Seven quantum particles joined as a network of 12 bonds: bounds from springs

Seven distinguishable particles of mass 1 move in the two-dimensional continuum at zero total momentum. They are bonded along 12, 13, 14, 15, 23, 24, 26, 27, 35, 45, 46, 57, and H = Σpᵢ²/2mᵢ + Σ_bonds v(r), with ħ = 1. Bound the ground-state energy E for v = √r and v = r^(3/2).

Bounds are rounded outwards (lower ones down, upper ones up), and the constants in their formulas in the safe direction. Percentages come from the printed numbers.

If the kinetic energy is at least Σap², with each p conjugate to its bond, then E is at least the sum of the lowest levels e(a) of ap² + v. The naive split divides each particle's 1/2m equally among its bonds. Any springs kr²/2 on the bonds give a split that wastes nothing: if their ground state has ⟨r²⟩ = D on a bond, then a = kD²/2 and p = Σₗ⟨rₗ·r⟩pₗ/⟨r²⟩ (optimized Hall–Post). In the tables D, a and e are rounded down in turn, and sums count each bond of a row. For k = 1 the normal modes' z = ω² solve z⁶ − 24z⁵ + 231z⁴ − 1136z³ + 2994z² − 3988z + 2093 = 0, and are 1.65, 2.13, 3.68, 4.60, 5.38, 6.56, so Σω = ΣD ≈ 11.69.
bonds | naive a | D | a
12 | 1/8 + 1/10 = 9/40 | 0.883798 | 0.390549
13 | 1/8 + 1/6 = 7/24 | 0.958164 | 0.459039
14 | 1/8 + 1/8 = 1/4 | 0.920956 | 0.424079
15 | 1/8 + 1/8 = 1/4 | 0.912840 | 0.416638
23 | 1/10 + 1/6 = 4/15 | 0.954499 | 0.455534
24 | 1/10 + 1/8 = 9/40 | 0.877593 | 0.385084
26 | 1/10 + 1/4 = 7/20 | 1.047713 | 0.548851
27 | 1/10 + 1/4 = 7/20 | 1.064310 | 0.566377
35 | 1/6 + 1/8 = 7/24 | 0.975970 | 0.476258
45 | 1/8 + 1/8 = 1/4 | 0.942039 | 0.443718
46 | 1/8 + 1/4 = 3/8 | 1.065907 | 0.568078
57 | 1/8 + 1/4 = 3/8 | 1.082661 | 0.586077

For v = √r, scaling gives e(a) ≥ 1.51575 a^(1/5). The best springs obey k ∝ 1/D^(3/4), solved by iteration (0.06 s) and rounded.
bond | naive e | e at k = 1 | tuned k | D | a | e
12 | 1.124 | 1.25592 | 1 | 0.90201 | 0.40681 | 1.26621
13 | 1.184 | 1.29717 | 0.93 | 0.98857 | 0.45443 | 1.29455
14 | 1.148 | 1.27678 | 0.97 | 0.93954 | 0.42812 | 1.27920
15 | 1.148 | 1.27227 | 0.97 | 0.93836 | 0.42705 | 1.27856
23 | 1.163 | 1.29518 | 0.93 | 0.99062 | 0.45631 | 1.29562
24 | 1.124 | 1.25238 | 1 | 0.90301 | 0.40771 | 1.26677
26 | 1.228 | 1.34436 | 0.85 | 1.12668 | 0.53949 | 1.33975
27 | 1.228 | 1.35284 | 0.83 | 1.15424 | 0.55289 | 1.34634
35 | 1.184 | 1.30676 | 0.91 | 1.01860 | 0.47208 | 1.30445
45 | 1.148 | 1.28839 | 0.94 | 0.97492 | 0.44672 | 1.29013
46 | 1.245 | 1.35365 | 0.83 | 1.14924 | 0.54811 | 1.34400
57 | 1.245 | 1.36212 | 0.82 | 1.17766 | 0.56862 | 1.35391
Summing over bonds gives E ≥ 14.169 (naive), 15.65782 (k = 1) and 15.65949 (tuned k). Parabolas α + 0.374 kr²/2 that touch v lie above it, so envelope theory gives Σα + Σω ≤ 10.224 + 11.146 × √0.374, and E ≤ 17.041. A Gaussian with variances sD has ⟨H⟩ ≤ 2.7865/s + 12.995 s^(1/4), so E ≤ 15.753 at s = 0.884. Write it as exp(−ρ²/4s). Any function of this hyperradius ρ sees at most −0.92884∇² + 7.0935 √ρ in 12 dimensions, the operator that reproduces those terms, so E ≤ 15.732.
Thus 15.65949 ≤ E ≤ 15.732. Relative to the best upper bound, the three splits fall short by 9.9%, 0.47% and 0.46%, and the envelope misses by 8.3%. Tuning the springs closes 2% of the gap left at k = 1.

For v = r^(3/2), scaling gives e(a) ≥ 1.88446 a^(3/7). The best springs obey k ∝ 1/D^(1/4), solved by iteration (0.06 s) and rounded.
bond | naive e | e at k = 1 | tuned k | D | a | e
12 | 0.994 | 1.259478 | 1 | 0.889154 | 0.395297 | 1.266017
13 | 1.111 | 1.349787 | 0.98 | 0.966940 | 0.458136 | 1.348648
14 | 1.040 | 1.304731 | 0.99 | 0.926735 | 0.425124 | 1.306108
15 | 1.040 | 1.294870 | 0.99 | 0.920563 | 0.419480 | 1.298648
23 | 1.069 | 1.345360 | 0.98 | 0.964821 | 0.456130 | 1.346114
24 | 0.994 | 1.251894 | 1 | 0.885212 | 0.391800 | 1.261205
26 | 1.201 | 1.457218 | 0.95 | 1.070891 | 0.544733 | 1.452522
27 | 1.201 | 1.476981 | 0.95 | 1.088157 | 0.562440 | 1.472572
35 | 1.111 | 1.371258 | 0.97 | 0.988801 | 0.474197 | 1.368712
45 | 1.040 | 1.330292 | 0.98 | 0.952035 | 0.444121 | 1.330810
46 | 1.237 | 1.478880 | 0.95 | 1.089202 | 0.563521 | 1.473784
57 | 1.237 | 1.498783 | 0.95 | 1.107209 | 0.582308 | 1.494645
Summing over bonds gives E ≥ 13.275 (naive), 16.419532 (k = 1) and 16.419785 (tuned k). Parabolas α + 1.65 kr²/2 that touch v lie above it, so envelope theory gives Σα + Σω ≤ 2.444 + 11.527 × √1.65, and E ≤ 17.251. A Gaussian with variances sD has ⟨H⟩ ≤ 2.88154/s + 18.3631 s^(3/4), so E ≤ 16.437 at s = 0.409. Functions of its hyperradius see at most −0.960514∇² + 2.89232 ρ^(3/2) in 12 dimensions, so E ≤ 16.433.
Thus 16.419785 ≤ E ≤ 16.433. Relative to the best upper bound, the three splits fall short by 19%, 0.082% and 0.080%, and the envelope misses by 5.0%. Tuning the springs closes 2% of the gap left at k = 1.